Raising a lower bound one operator at a time: 6 electrons in 5 orbitals of malononitrile with its C4–N5 bond stretched to 1.90 Å

Malononitrile (C₃H₂N₂, SMILES N#CCC#N, with its heavy atoms numbered from the left), with its C4–N5 bond stretched from 1.14 to 1.90 Å. Its heavy atoms lie in the xy plane. We keep 6 electrons in 5 atom-centred combinations of RHF/6-31G orbitals, and freeze the other 28. They are 1 = s(N5), 2 = p(C4), 3 = p(N5), 4 = pz(N5), 5 = pz(C4).

Let a_p and b_p remove an up and a down electron from orbital p, and E_pq = a_p†a_q + b_p†b_q. Then H = Σ h_pq E_pq + ½ Σ (pq|rs) (E_pq E_rs − δ_qr E_ps) is defined by these rounded integrals, with h_pq = h_qp and (pq|rs) = (qp|rs) = (rs|pq). Any others are set to zero. That can drop small repulsion integrals, apart from their mean field, which we add to h. With that and the rounding, this H is only a model of the active space. Energies are in millihartree.
h11 = −3483, h22 = −1812, h33 = −3003, h44 = −3004, h55 = −1781, h23 = 10, h45 = −22
(11|11) = 705, (11|22) = 250, (11|33) = 665, (11|44) = 667, (11|55) = 249, (22|22) = 569, (22|33) = 262, (22|44) = 257, (22|55) = 527, (33|33) = 689, (33|44) = 621, (33|55) = 257, (44|44) = 692, (44|55) = 258, (55|55) = 607
(13|13) = 134, (14|14) = 135, (23|23) = 3, (25|25) = 30, (34|34) = 35, (45|45) = 2
(11|23) = −19, (11|45) = −9, (22|23) = −11, (22|45) = −8, (33|23) = −19, (33|45) = −7, (44|23) = −16, (44|45) = −8, (55|23) = −11, (55|45) = −10
(12|13) = −6, (14|15) = −3, (23|45) = 2, (25|34) = 2

E₀ is the lowest energy of this finite-basis H for 6 electrons with total spin 0. ⟨H⟩ is linear in the moments γ_pq = ⟨E_pq⟩ and Γ(pq|rs) = ⟨E_pq E_rs⟩ − δ_qr γ_ps, the spin-free one- and two-electron reduced density matrices (RDMs). As H is real, we can take the state to be real, with γ_pq = γ_qp and Γ(pq|rs) = Γ(rs|pq) = Γ(qp|sr). Minimizing ⟨H⟩ over all values of the moments that meet a chosen set of necessary conditions is a semidefinite program, and gives a lower bound (the variational 2-RDM method, or bootstrap).

Our operators are the excitations E_pq, the triplet excitations M_pq = √6 b_p†a_q, the singlet pairs S_pq = b_q a_p + b_p a_q, the triplet pairs T_pq = √6 a_q a_p, the hole pairs S† and T†, and c_p = √2 a_p and c†. The square roots only clear fractions. Averaging a state over all directions of its spin leaves γ and Γ unchanged, so we always do so, for trial states too. Then γ and Γ determine the averages of our operators' products. Normal ordering gives
⟨E_pq†E_rs⟩ = δ_pr γ_qs + Γ(qp|rs)
⟨M_pq†M_rs⟩ = 3δ_pr γ_qs − Γ(qp|rs) − 2Γ(qs|rp)
⟨S_pq†S_rs⟩ = Γ(pr|qs) + Γ(ps|qr)
⟨T_pq†T_rs⟩ = Γ(pr|qs) − Γ(ps|qr)
For holes, add 2δ_pq w_rs + 2δ_rs w_pq − δ_ps w_rq − δ_rq w_ps to each Γ(pq|rs), where w = δ − γ.

The N-representability conditions that we impose are:
- Sum rules, two for the number of electrons and one for the total spin: Σ γ_pp = 6, Σ_r Γ(pq|rr) = 5γ_pq and Σ_r Γ(pr|rq) = −γ_pq.
- Box bounds: 0 ≤ γ_pp ≤ 2, 0 ≤ Γ(pp|qq) ≤ 4, and any other γ is within ±1 and Γ within ±2.
- ⟨A†A⟩ ≥ 0 for each single operator A above.
- The square O†O has ⟨O†O⟩ ≥ 0 for every real combination O of the operators in a chosen basis, so that their moment matrix ⟨A†B⟩ is positive semidefinite. It has a block for each type of operator, and the constant 1 counts as type E. Complete blocks give the P (S, T), Q (S†, T†) and G (E, M) conditions.

This H is small enough to diagonalize, so we do that first. To make a trial state, we take the main kets of the exact lowest state, and optimize and round their amplitudes. This trial state, which we don't normalize, gives an upper bound. In its kets, pq creates the singlet pair a_p†b_q† + a_q†b_p†, and pp creates a_p†b_p†.
ψ = 20|11 23 45⟩ + 19|11 23 44⟩ + 17|11 33 45⟩ + 10|11 22 44⟩ + 6|11 33 44⟩ + 6|11 33 55⟩ + 5|11 25 34⟩ + 3|11 22 45⟩ + 3|11 23 55⟩
Its energy is U ≈ −10475.685. The orbitals hold 2.00, 0.81, 1.19, 1.29 and 0.71 electrons. By the gap we mean U minus the lower bound, and by a gain or loss a rise or fall of the lower bound. We also solve with complete blocks beforehand, and use that bound and E₀ to judge our progress and decide when to stop.

We start from 79 operators, and add 2 by a quick search that, after each solve, takes the candidate with the highest estimated gain per operator. That gives this basis:
Complete blocks: c, c†
Block E: all but E12, E21, E23, E24, E25, E32, E42 and E52
Block M: all but M12, M24, M25, M32, M42 and M52
Block S: all but S12, S23, S24 and S25
Block S†: all but S12†, S23†, S24† and S25†
Block T: all but T12, T23, T24 and T25
Block T†: all but T12†, T23†, T24† and T25†
The bound is then −10595.2.

At each step we look for single operators or small groups that would rule out the current minimizer, and shortlist them, mainly by cheap estimates that use ψ. We try each candidate by solving again, and keep the one that raises the bound most per operator. Those that we show or work through are picked afterwards: the winner, and a sample that favours large gains and violations. Choices are made before rounding, and ties or very near ties are broken arbitrarily. Gains, losses and computed bounds follow from the rounded gaps, so a very small gain or loss shows as zero. Moments, matrix entries, weights and other diagnostics are each rounded from unrounded values, so they can disagree in the last digits, or show as zero when small. Numbers are computed in floating point unless they are called proved. Proved bounds are rounded outwards, and the windows between them come from the printed numbers. By the minimizer we mean the optimal moments, taken near their analytic centre if they aren't unique.

The dual solution is a certificate: it writes ⟨H⟩ as the bound plus nonnegative terms, such as weighted squares. A term's slack is its value in ψ, so the slacks add up to the gap and show where the bound, or ψ, falls short. In a tight certificate, an operator's square can therefore have a large weight only if the operator nearly annihilates ψ. A certificate's split into squares isn't unique, so squares that we quote in different places can come from different splits.

Step 1. The gap is 119.5. We try 29 candidates, and show 11.
Slack in each block or other part of the certificate, leaving out any that rounds to zero: box bounds 34, single operators 1, E 42, M 8, S 2, S† 10, c 10, c† 13.
Terms with most slack, taking at most one from each block: the square of E55 + 0.93 E22 − 0.32 E33 − 0.84 + … with weight 185 has 41; the square of c3† + 0.88 c2† with weight 29 has 13; 10(2 − Γ(23|44)) has 11.
(a) The minimizer has Γ(23|45) = −2 (0.87 in ψ; coefficient 4 in ⟨H⟩, counting every term with this moment) and Γ(23|54) = −2 (0.30 in ψ; coefficient 4 in ⟨H⟩). For A = E45, B = E44, C = E23 and D = E32,
⟨A†A⟩ = γ55 + Γ(45|54) = 1.29
⟨A†B⟩ = γ45 + Γ(44|45) = 1.09, ⟨B†B⟩ = γ44 + Γ(44|44) = 1.91
⟨A†C⟩ = Γ(23|54) = −2, ⟨B†C⟩ = Γ(23|44) = 2, ⟨C†C⟩ = γ33 + Γ(23|32) = 1.89
⟨A†D⟩ = Γ(23|45) = −2, ⟨B†D⟩ = Γ(23|44) = 2, ⟨C†D⟩ = Γ(23|23) = −0.01, ⟨D†D⟩ = γ22 + Γ(23|32) = 1.64
So O = A − 0.9B + 0.8C + 0.8D has ⟨O†O⟩ = −9.0, against 2.0 in ψ.
Adding E23 and E32 gains 69.5, and separately they gain 35.9 and 20.1.
(b) The minimizer has Γ(23|54) = −2 (0.30 in ψ; coefficient 4 in ⟨H⟩) and Γ(23|44) = 2 (0.93 in ψ; coefficient −32 in ⟨H⟩). For A = E23, B = E45 and C = E44,
⟨A†A⟩ = γ33 + Γ(23|32) = 1.89
⟨A†B⟩ = Γ(23|54) = −2, ⟨B†B⟩ = γ55 + Γ(45|54) = 1.29
⟨A†C⟩ = Γ(23|44) = 2, ⟨B†C⟩ = γ45 + Γ(44|45) = 1.09, ⟨C†C⟩ = γ44 + Γ(44|44) = 1.91
So O = A + B − 0.8C has ⟨O†O⟩ = −4.5, against 1.5 in ψ.
Adding E23 gains 35.9.
Gains from other candidates: E52 → 9.4; M24 → 21.4; M42 → 9.9; M52 → 13.2; S24 → 8.4; S25 → 8.6; S23† → 21.9; T24 → 8.8; T25† → 15.8.
We keep E23, which moves an electron from p(N5) to p(C4).

If a square averages to −v at the minimizer, forcing it up to zero should raise the bound by about kv²/2, where k is its stiffness. A new operator often gains more than that, since it allows other squares too. One extra solve gives the stiffness of every square: 1/k = gᵀ(∇²Φ)⁻¹g, where g is the gradient of that average with respect to the independent moments, and Φ = −μ Σ log det is the interior-point solver's barrier, summed over the blocks and scalar inequalities, at the central path's point with μ = gap/200. These estimates can be a poor guide, so we leave them out at steps where box bounds account for much of the gap.

Step 2. The gap is 83.6. We try 24 candidates, and show 10.
Terms with most slack: the square of E55 + 0.93 E22 − 0.35 E44 − 0.69 + … with weight 181 has 41.
(a) The minimizer has Γ(23|55) = 0.18 (0.52 in ψ; coefficient −22 in ⟨H⟩) and γ23 = 0.91 (0.73 in ψ; coefficient 20 in ⟨H⟩). For A = S25† and B = S35†,
⟨A†A⟩ = 2 − γ22 − γ55 + Γ(22|55) + Γ(25|52) = 0.48
⟨A†B⟩ = −γ23 + Γ(23|55) + Γ(25|53) = −0.99, ⟨B†B⟩ = 2 − γ33 − γ55 + Γ(33|55) + Γ(35|53) = 0.81
So O = A + 0.8B has ⟨O†O⟩ = −0.59, against 0.19 in ψ.
Adding S25† would give the enlarged matrix the lowest eigenvalue −0.37, whose eigenvector's square has stiffness 53, which suggests a gain of 3.6. It gains 4.5.
(b) The minimizer has Γ(25|34) = −2 (0.00 in ψ; coefficient 4 in ⟨H⟩), γ33 = 1.19, γ44 = 1.29, Γ(22|44) = 1.26, Γ(24|35) = 0, Γ(24|42) = −0.45, Γ(33|55) = 1.05 and Γ(35|53) = −0.34. For O = M24 − M53,
⟨O†O⟩ = [3γ44 − 2Γ(22|44) − Γ(24|42)] + [3γ33 − 2Γ(33|55) − Γ(35|53)] + 2[Γ(24|35) + 2Γ(25|34)] = 1.80 + 1.81 − 8.00 = −4.39, against 3.9 in ψ.
Adding M24 would give eigenvalue −3.0 and stiffness 0.19, so we expect 0.9. It gains 11.7.
(c) The minimizer has Γ(23|44) = 1.64 (0.93 in ψ; coefficient −32 in ⟨H⟩), γ22 = 0.81, Γ(23|23) = −0.15, Γ(23|32) = 0.73 and Γ(44|44) = 0.64. For O = E44 − 0.8 E32 − 0.7 E23,
⟨O†O⟩ = [γ44 + Γ(44|44)] + 0.64[γ22 + Γ(23|32)] + 0.49[γ33 + Γ(23|32)] − 3Γ(23|44) + 1.12Γ(23|23) = 1.93 + 0.99 + 0.94 − 4.92 − 0.17 = −1.23, against 1.1 in ψ.
Adding E32 would give eigenvalue −0.82 and stiffness 68, so we expect 23. It gains 33.6.
Gains from other candidates: E25 → 7.3; M32 → 11.8; M42 → 3.3; S24 → 4.5; T23 → 0.0; T24 → 2.7; T25† → 3.0.
We keep E32, which moves an electron from p(C4) to p(N5). To see why E32 and E33 go together, note that E32|11 23 45⟩ = E33|11 33 45⟩ and E32|11 25 34⟩ = −0.5 E33|11 33 45⟩. In ψ, |11 23 45⟩, |11 25 34⟩ and |11 33 45⟩ have amplitudes 20, 5 and 17, so they cancel in E32 − E33. Its square averages to 0.64 in ψ, against 1.5 for E32 alone. The new certificate has E32 in the square of E55 + 0.84 E22 − 0.57 E33 + 0.32 E32 − 0.82 + …, with weight 131.

Step 3. The gap is 50.0. We try 25 candidates, and show 7.
Terms with most slack: the square of E22 + 0.98 E55 − 0.36 E33 − 0.83 + … with weight 179 has 21; 4.0(2 + Γ(25|34)) has 8.
The off-diagonal moments that lower the minimizer's energy most, relative to ψ, are Γ(25|34) = −2 (0.00 in ψ; coefficient 4 in ⟨H⟩), Γ(11|23) = 1.56 (1.46 in ψ; coefficient −38 in ⟨H⟩) and Γ(25|43) = −0.88 (−0.35 in ψ; coefficient 4 in ⟨H⟩).
The minimizer has Γ(25|53) = −0.78 (−0.34 in ψ; coefficient 0 in ⟨H⟩) and Γ(23|54) = −0.23 (0.30 in ψ; coefficient 4 in ⟨H⟩). For A = T25, B = T35 and C = T34,
⟨A†A⟩ = Γ(22|55) − Γ(25|52) = 0.83
⟨A†B⟩ = Γ(23|55) − Γ(25|53) = 1.36, ⟨B†B⟩ = Γ(33|55) − Γ(35|53) = 1.34
⟨A†C⟩ = Γ(23|54) − Γ(24|53) = −0.30, ⟨B†C⟩ = Γ(33|45) − Γ(34|53) = 1.01, ⟨C†C⟩ = Γ(33|44) − Γ(34|43) = 2.22
So O = A − 0.9B + 0.4C has ⟨O†O⟩ = −1.1, against 0.23 in ψ.
Adding T25 would give eigenvalue −0.58 and stiffness 14, so we expect 2.4. It gains 1.4.
Other candidates:
add | lowest eigenvector of the enlarged matrix | eigenvalue −v | eigenvector's square in ψ | k | kv²/2 | gain
E25 | 0.7 E25 + 0.6 E43 + 0.2 E34 + 0.2 E35 + … | −2.0 | 0.12 | 14 | 28 | 9.5
E42 | 0.7 E43 − 0.7 E42 + 0.2 E53 + 0.03 E34 + … | −0.45 | 0.028 | 12 | 1.2 | 1.0
E52 | 0.7 E52 + 0.6 E34 + 0.3 E43 − 0.1 E35 + … | −1.8 | 0.21 | 4.6 | 7.5 | 9.3
M24 | 0.7 M24 − 0.6 M53 + 0.3 M34 − 0.2 M35 + … | −2.9 | 1.0 | 0.11 | 0.5 | 7.3
M32 | 0.7 M32 − 0.5 M45 − 0.3 M23 + 0.2 M22 + … | −1.6 | 0.04 | 4.9 | 6.3 | 8.0
M42 | 0.7 M35 − 0.7 M42 + 0.1 M53 − 0.09 M34 + … | −3.7 | 0.43 | 0.11 | 0.8 | 3.8
We keep E25, which moves an electron from pz(C4) to p(C4). Note that E25|11 33 45⟩ = −E34|11 23 44⟩. These kets have amplitudes 17 and 19 in ψ, so they cancel in E25 + 0.89 E34. Its square averages to 0.0069 in ψ, against 0.31 for E25 alone. The new certificate has E25 in the square of E25 + 0.66 E43 + 0.65 E34 + …, with weight 3.0, and its cross terms with E25 supply all of the coefficient 4 of Γ(25|34) in ⟨H⟩.

Step 4. The gap is 40.5. We try 23 candidates, and show 7.
Slack by part: single operators 0.3, E 27.6, M 1.9, S 3.2, S† 7.5.
The minimizer has Γ(23|23) = −0.21 (0.12 in ψ; coefficient 3 in ⟨H⟩). For A = S33†, B = S22† and C = S23†,
⟨A†A⟩ = 4 − 4γ33 + 2Γ(33|33) = 0.20
⟨A†B⟩ = 2Γ(23|23) = −0.42, ⟨B†B⟩ = 4 − 4γ22 + 2Γ(22|22) = 1.01
⟨A†C⟩ = −2γ23 + 2Γ(23|33) = −0.49, ⟨B†C⟩ = −2γ23 + 2Γ(22|23) = −1.06, ⟨C†C⟩ = 2 − γ22 − γ33 + Γ(22|33) + Γ(23|32) = 1.40
So O = A + 0.8B + 0.7C has ⟨O†O⟩ = −1.0, against 0.07 in ψ.
Adding S23† would give eigenvalue −0.52 and stiffness 36, so we expect 4.9. It gains 5.3.
Other candidates:
add | eigenvector | −v | in ψ | k | kv²/2 | gain
M25 | 0.8 M35 + 0.5 M25 + 0.3 M53 + 0.1 M43 + … | −0.19 | 0.26 | 2.1 | <0.1 | 0.2
M32 | 0.7 M32 − 0.6 M23 + 0.3 M22 − 0.3 M33 + … | −0.91 | 0.048 | 15 | 6.2 | 5.6
M42 | 0.7 M42 − 0.5 M43 − 0.4 M53 − 0.4 M35 + … | −0.70 | 0.21 | 0.19 | <0.1 | 2.7
S24† | 0.9 S34† + 0.4 S24† − 0.07 S35† | −0.11 | 0.046 | 59 | 0.4 | 1.6
T24, T25 | 0.7 T25 − 0.5 T24 + 0.5 T34 − 0.3 T35 | −0.43 | 0.11 | 66 | 6.1 | 4.2
T25† | 0.6 T35† + 0.6 T34† + 0.4 T25† | −0.35 | 0.14 | 95 | 5.8 | 4.3
We keep M32, which moves an electron from p(C4) to p(N5) and flips its spin. The new certificate has M32 in the square of M32 − 0.9 M33 − 0.46 M23 − 0.16 M45 + …, with weight 7.9, and its cross terms with M32 supply 2.6 of the coefficient 4 of Γ(23|45) in ⟨H⟩.

Step 5. The gap is 34.9. We try 25 candidates, and show 9.
Off the diagonal, the energy is lowered most by Γ(13|31) = −1.217 (−1.189 in ψ; coefficient 134 in ⟨H⟩), Γ(23|54) = −0.55 (0.30 in ψ; coefficient 4 in ⟨H⟩) and Γ(23|45) = 0.43 (0.87 in ψ; coefficient 4 in ⟨H⟩).
add | eigenvector | −v | in ψ | k | kv²/2 | gain
E42 | 0.7 E43 + 0.4 E25 − 0.4 E42 + 0.3 E34 + … | −0.054 | 0.023 | 1.3 | <0.1 | 0.1
M24 | 0.7 M35 − 0.5 M24 − 0.4 M34 + 0.1 M43 + … | −0.61 | 0.29 | 0.46 | 0.1 | 6.6
M42 | 0.7 M42 − 0.4 M43 − 0.4 M53 − 0.4 M35 + … | −0.85 | 0.24 | 0.22 | 0.1 | 5.3
S25 | 0.8 S25 + 0.5 S34 − 0.4 S35 | −0.38 | 0.077 | 110 | 7.9 | 7.1
S24† | S34† + 0.3 S24† + 0.1 S35† | −0.067 | 0.029 | 310 | 0.7 | 2.1
S25† | 0.8 S34† + 0.5 S25† + 0.3 S35† | −0.27 | 0.11 | 140 | 5.1 | 6.8
T24, T25 | 0.7 T25 + 0.5 T34 − 0.4 T24 − 0.4 T35 | −0.65 | 0.11 | 87 | 18 | 8.5
T23† | 0.7 T23† − 0.7 T45† | −0.22 | 0.053 | 0.088 | <0.1 | 0.0
T24†, T25† | 0.7 T34† + 0.5 T25† + 0.4 T35† + 0.4 T24† | −0.65 | 0.11 | 83 | 18 | 8.2
We keep S25, which takes a singlet pair from p(C4) and pz(C4). The new certificate has S25 in the square of S25 − 0.5 S35 + 0.47 S34, with weight 25.

Step 6. The gap is 27.79. We try 24 candidates, and show 10.
Terms with most slack: the square of E22 + 0.99 E55 − 0.23 E33 − 1.06 + … with weight 207 has 19.
add | eigenvector | −v | in ψ | k | kv²/2 | gain
E42 | 0.6 E43 − 0.5 E42 − 0.4 E35 + 0.3 E34 + … | −0.090 | 0.035 | 0.24 | <0.01 | 0.36
E52 | 0.5 E34 + 0.5 E43 + 0.5 E52 + 0.4 E25 + … | −0.14 | 0.012 | 32 | 0.31 | 0.52
M24 | 0.7 M35 − 0.5 M34 − 0.4 M24 + 0.2 M43 + … | −0.19 | 0.14 | 0.29 | 0.01 | 0.77
M24, M25, M42 | 0.6 M35 − 0.5 M42 + 0.4 M43 − 0.3 M24 + … | −0.44 | 0.083 | 0.53 | 0.05 | 1.90
M42 | 0.6 M42 − 0.6 M35 − 0.5 M43 − 0.2 M53 + … | −0.26 | 0.12 | 0.066 | <0.01 | 0.07
S23 | 0.6 S55 + 0.4 S33 − 0.4 S23 + 0.4 S22 + … | −0.10 | 0.016 | 0.31 | <0.01 | 0.11
S24 | 0.8 S25 + 0.5 S34 − 0.4 S24 − 0.1 S35 | −0.065 | 0.019 | 320 | 0.68 | 1.42
S23† | 0.6 S44† + 0.4 S22† + 0.4 S23† + 0.3 S45† + … | −0.081 | 0.018 | 0.078 | <0.01 | 0.11
S25† | 0.8 S34† + 0.5 S35† + 0.4 S25† | −0.083 | 0.036 | 260 | 0.90 | 1.74
T25† | 0.7 T34† + 0.6 T35† + 0.3 T25† | −0.095 | 0.11 | 56 | 0.25 | 0.63
We keep S25†, which puts a singlet pair into p(C4) and pz(C4). Note that S25†|11 33 45⟩ = −S35†|11 23 45⟩. These kets have amplitudes 17 and 20 in ψ, so they cancel in S25† + 0.85 S35†. Its square averages to 0.20 in ψ, against 0.56 for S25† alone. The new certificate has S25† in the square of S34† + 0.47 S35† + 0.41 S25†, with weight 24.

With 6 operators added, the bound is −10501.74 and the gap is 26.05. We stop here, because little is left to gain in this way.

To judge what completing one block would gain, we can add up kv²/2 over the negative eigenvectors that it would have at the last minimizer:
block | lowest eigenvalue | Σ kv²/2 | gain
E | −0.12 | 0.01 | 0.87
M | −0.33 | 0.03 | 1.25
S | −0.063 | 0.40 | 0.66
S† | −0.075 | 0.05 | 0.46
T | −0.079 | 0.16 | 0.53
T† | −0.080 | 0.13 | 0.55
Completing every block, which gives all of P, Q and G, would leave a gap of 23.60. Adding the T1 and T2 conditions as well, ⟨O†O + OO†⟩ ≥ 0 for every cubic O, would leave 15.89.

Every eigenstate is also stationary, with ⟨[H, E_pq]⟩ = 0, which is linear in the same moments.
This is what the most violated of these conditions would have gained at step 2, where the gap was 83.6 and our choice gained 33.6:
condition | value at the minimizer | gain
⟨[H, E23]⟩ = 0 | −239 | 3.3
⟨[H, E45]⟩ = 0 | −1.7 | 0.0
Imposing them for all p and q gains 3.4 at that step, 0.00 with the final basis, and 0.00 with complete blocks.

A cheaper search takes the candidate with the highest score per operator at each step, without trying the others. Let −v be the lowest eigenvalue that the candidate's block would have at the minimizer, and s the average in ψ of that eigenvector's square. To offset the factors √6, we divide the violations in blocks M, T and T† by 3 before comparing them. From the same start, each score picks up to 6 operators, and stops sooner if it finds no candidate that fits. These are its picks, and the gap after each:
By the violation v: E23 → 83.6; E52 → 75.1; E32 → 40.7; S23† → 34.9; E42 → 34.2; S25† → 26.62.
By the relative violation v/(v + s): S12† → 119.4; T23† → 119.4; M32 → 88.9; T12† → 88.9; S25† → 73.2; M42 → 65.5.
By their product v²/(v + s): E32 → 99.4; E25 → 89.6; S23† → 58.8; S25 → 51.5; S23 → 42.5; T25 → 38.8.
The search above left 26.05 after 6 operators.

The sum-of-squares certificate for the conditions that we chose, rounded to rational numbers and verified in exact arithmetic, proves E₀ ≥ −10501.74. These are some of its main squares:
weight | operator | slack
201 | E22 + 0.88 E55 − 0.27 E44 − 0.88 + … | 17.7
86 | M33 + M55 + 0.97 M44 + 0.96 M22 + … | 0.02
46 | E55 − 0.56 E33 + 0.25 E44 − 0.37 + … | 1.4
18 | M45 − 0.38 M44 − 0.28 M22 + 0.28 M23 + … | 0.3
13 | M32 + 0.5 M22 + 0.37 M44 − 0.31 M23 + … | 0.5
8.8 | E44 − 0.95 E33 − 0.85 E45 + 0.74 E32 + … | 0.8
Note that E22|11 23 45⟩ = |11 23 45⟩. So this ket of ψ is annihilated by E22 − 1. Its square averages to 0.27 in ψ, against 0.89 for E22 alone.

With the trial state, we have proved −10501.74 ≤ E₀ ≤ −10475.68, a window of 26.06. Our earlier diagonalization gave E₀ ≈ −10477.48, so the lower bound is off by 24.26 and the upper by 1.80.